The saturation field of the ionic Hubbard model on the stacked Lieb lattice

Spin-½ electrons move on an infinite three-dimensional lattice with sites A, B, C, D, E and F in each cell. Each cell's bonds, with the far end's cell offset in brackets, are of four types:
  α: A–B, A–C, B–A(0,1,0), C–A(0,0,1)
  β: D–E, D–F, E–D(0,1,0), F–D(0,0,1)
  γ (between layers): A–D, D–A(1,0,0)
  δ (between layers): B–E, C–F, E–B(1,0,0), F–C(1,0,0)
Coordination numbers are 6 for A and D, and 4 for B, C, E and F.

  H = −Σ_bonds t T_ij + Σ_sites [(U/2) q_i² + ε q_i],

with T_ij = Σ_σ (c†_iσ c_jσ + h.c.) and q_i = n_i − 1. Here t = 1 and U = 2; ε = −1 on A, E and F; ε = 1 on B, C and D. There is n = 1 electron per site. A field adds −ω times the total Sᶻ. What is the least ω = ω_c at which the state with all spins up is a ground state?

Bounds are rounded outwards (lower ones down, upper ones up), and Lanczos's values of Δ up. Percentages come from the printed bounds.

A lower bound on ω_c. The polarized state cannot hop, and is an eigenstate of H with energy 0 per site. If one flipped spin changes H by Δ, a dilute gas of them wins for ω < −Δ. Apply 2 S⁻_A − S⁻_B − S⁻_C − 2 S⁻_D + S⁻_E + S⁻_F, summed over the cells R with phase exp(ik·R) at k = (0, 0, 0). Lanczos's recursion from this state has the diagonal elements 0, 2, 2, 2, 2 and squared couplings 20, 29.6, 10492/555, ≈27.939. Numbers marked ≈ are rounded from exact fractions, which the later steps use. Two vectors give Δ = 1 − √(1 + 20) ≤ −3.5825, and further ones −5.5380, −6.2181 and −6.6760.
A larger basis has every configuration, up to translation, that H reaches in a few steps from a flip within one site. With 110 of them, the lowest Δ is about −5.546 at k = (0, 0, 0), −5.443 at (0, 0, π/2), −5.319 at (0, 0, π), −5.163 at (0, π, π/2), −4.928 at (0, π, π), −4.790 at (π, 0, 0) and −4.182 at (π, π, π). At k = (0, 0, 0) the proved bounds are:
steps | configurations | ω_c is at least
1 | 34 | 3.8616
2 | 110 | 5.5464
3 | 266 | 6.3311
4 | 550 | 6.7385
The flip can also fall apart. A hole at k = (0, 0, 0) changes H by at most −3.9308, and a distant down electron at k = (0, 0, 0) by at most −3.9308, so ω_c ≥ 7.8616, which is better.

An upper bound. Spread the terms of one cell of H − ωSᶻ − μ Σ q_i over equivalent places in a cluster operator h, or in several (I, II, …). The whole is then a positive sum of symmetric copies of these, so if all spins up is lowest in each, it is an exact ground state. The table has the least ω for which this was proved, with each type of term's total shared equally and with the shares optimized. In equal sharing, each of several clusters counts once for every symmetric copy that it has per cell. The equivalent sites are B ~ C and E ~ F. Sites are named by position, so B100 is site B of cell (1,0,0).
row | sites | bonds | equal weights | optimized | excess over 7.8616 | seconds
(a) | A000 D000; B000 E000; A000 B000; D000 E000 | 1γ; 1δ; 1α; 1β | 11.182 | 8.754 | 11% | 0.2
(b) | A000 B000 D000; B000 D000 E000 | 1α 1γ; 1β 1δ | 8.749 | 8.532 | 8.5% | 0.2
(c) | A000 B000 E000; A000 D000 E000 | 1α 1δ; 1β 1γ | 8.749 | 8.532 | 8.5% | 0.2
(d) | A000 B000 D000 E000 | 1α 1β 1γ 1δ | 8.411 | 8.411 | 7.0% | <0.1
(e) | A000 B000 D000 E000 A100 | 1α 1β 2γ 1δ | 9.332 | 8.284 | 5.4% | 0.2
(f) | A000 B000 D000 E000 B100 | 1α 1β 1γ 2δ | 9.365 | 8.334 | 6.0% | 0.3
(g) | A000 B000 C000 D000 E000 F000 | 2α 2β 1γ 2δ | 8.287 | 8.287 | 5.4% | 0.3
(h) | A000 B000 D000 E000 D010 B100 | 1α 2β 1γ 2δ | 9.839 | 8.233 | 4.7% | 0.7
(i) | A000 B000 C000 D000 E000 F000 A100 | 2α 2β 2γ 2δ | 9.234 | 8.200 | 4.3% | 2
(j) | A000 B000 D000 E000 A010 D010 B100 | 2α 2β 2γ 2δ | 9.166 | 8.176 | 4.0% | 2

Row (b), with sites numbered from 1 as listed, has bonds α 12, γ 13 in I and β 23, δ 13 in II. At ω = 8.54 and μ = −0.334, take
  h on I = −4 T_12 − 2 T_13 + q_1² + 1.415 q_2² + 0.708 q_3² − 0.666 q_1 + 1.687 q_2 + 0.743 q_3 − 8.54 Sᶻ_1 − 9.833 Sᶻ_2 − 3.298 Sᶻ_3.
  h on II = −4 T_23 − 4 T_13 + 0.585 q_1² + 0.292 q_2² + 2 q_3² + 0.981 q_1 + 0.591 q_2 − 1.332 q_3 − 7.247 Sᶻ_1 − 5.242 Sᶻ_2 − 17.08 Sᶻ_3.
All spins up has −10.8355 and −14.7845. With Sᶻ lower by ½, 1, 3/2, … the lowest levels exceed that by about 0.004, 0.007, 2.06, 4.85, 13.35, 21.67 on I; 0.004, 0.009, 2.58, 6.19, 18.29, 29.57 on II. So ω_c ≤ 8.54. The table's 8.532 has a separate certificate, not shown, with less rounded coefficients.

Row (d) has bonds α 12, β 34, γ 13, δ 24. At ω = 8.42 and μ = 0, take
  h = −4 T_12 − 4 T_34 − 2 T_13 − 4 T_24 + q_1² + 2 q_2² + q_3² + 2 q_4² − q_1 + 2 q_2 + q_3 − 2 q_4 − 8.42 Sᶻ_1 − 16.84 Sᶻ_2 − 8.42 Sᶻ_3 − 16.84 Sᶻ_4.
All spins up has −25.26. The levels exceed that by about 0.37, 0.01, 4.48, 8.30, 16.29, 23.40, 37.63, 50.52. So ω_c ≤ 8.42. The table's 8.411 has a separate certificate.

Row (e) has bonds α 12, β 34, γ 13 35, δ 24. At ω = 8.29 and μ = 0.151, take
  h = −4 T_12 − 4 T_34 − 1.167 T_13 − 0.833 T_35 − 4 T_24 + 0.971 q_1² + 0.029 q_5² + 2 q_2² + q_3² + 2 q_4² − 0.868 q_1 − 0.283 q_5 + 1.698 q_2 + 0.849 q_3 − 2.302 q_4 − 6.908 Sᶻ_1 − 1.382 Sᶻ_5 − 16.58 Sᶻ_2 − 8.29 Sᶻ_3 − 16.58 Sᶻ_4.
All spins up has −24.87. The levels exceed that by about 0.003, 0.006, 0.55, 1.55, 4.99, 8.09, 16.02, 23.20, 36.91, 49.74. So ω_c ≤ 8.29. The table's 8.284 has a separate certificate.

Row (h) has bonds α 12, β 34 45, γ 13, δ 24 46. At ω = 8.24 and μ = −0.151, take
  h = −4 T_12 − 2.2 T_34 − 1.8 T_45 − 2 T_13 − 2.833 T_24 − 1.167 T_46 + q_1² + 1.832 q_2² + 0.168 q_6² + 0.854 q_3² + 0.146 q_5² + 2 q_4² − 0.849 q_1 + 1.943 q_2 + 0.359 q_6 + 0.805 q_3 + 0.346 q_5 − 1.698 q_4 − 8.24 Sᶻ_1 − 14.63 Sᶻ_2 − 1.85 Sᶻ_6 − 6.102 Sᶻ_3 − 2.138 Sᶻ_5 − 16.48 Sᶻ_4.
All spins up has −24.72. The levels exceed that by about 0.003, 0.007, 0.71, 1.51, 2.47, 3.66, 7.31, 11.23, 18.94, 26.20, 38.34, 49.44. So ω_c ≤ 8.24. The table's 8.233 has a separate certificate.

Row (j) is best, and equal weights reach only 8.287. Result: 7.8616 ≤ ω_c ≤ 8.176. So no larger complex can lie more than 0.3144 per flip below the best of the trial states. The upper bound comes from row (j), by a separate certificate that is not shown.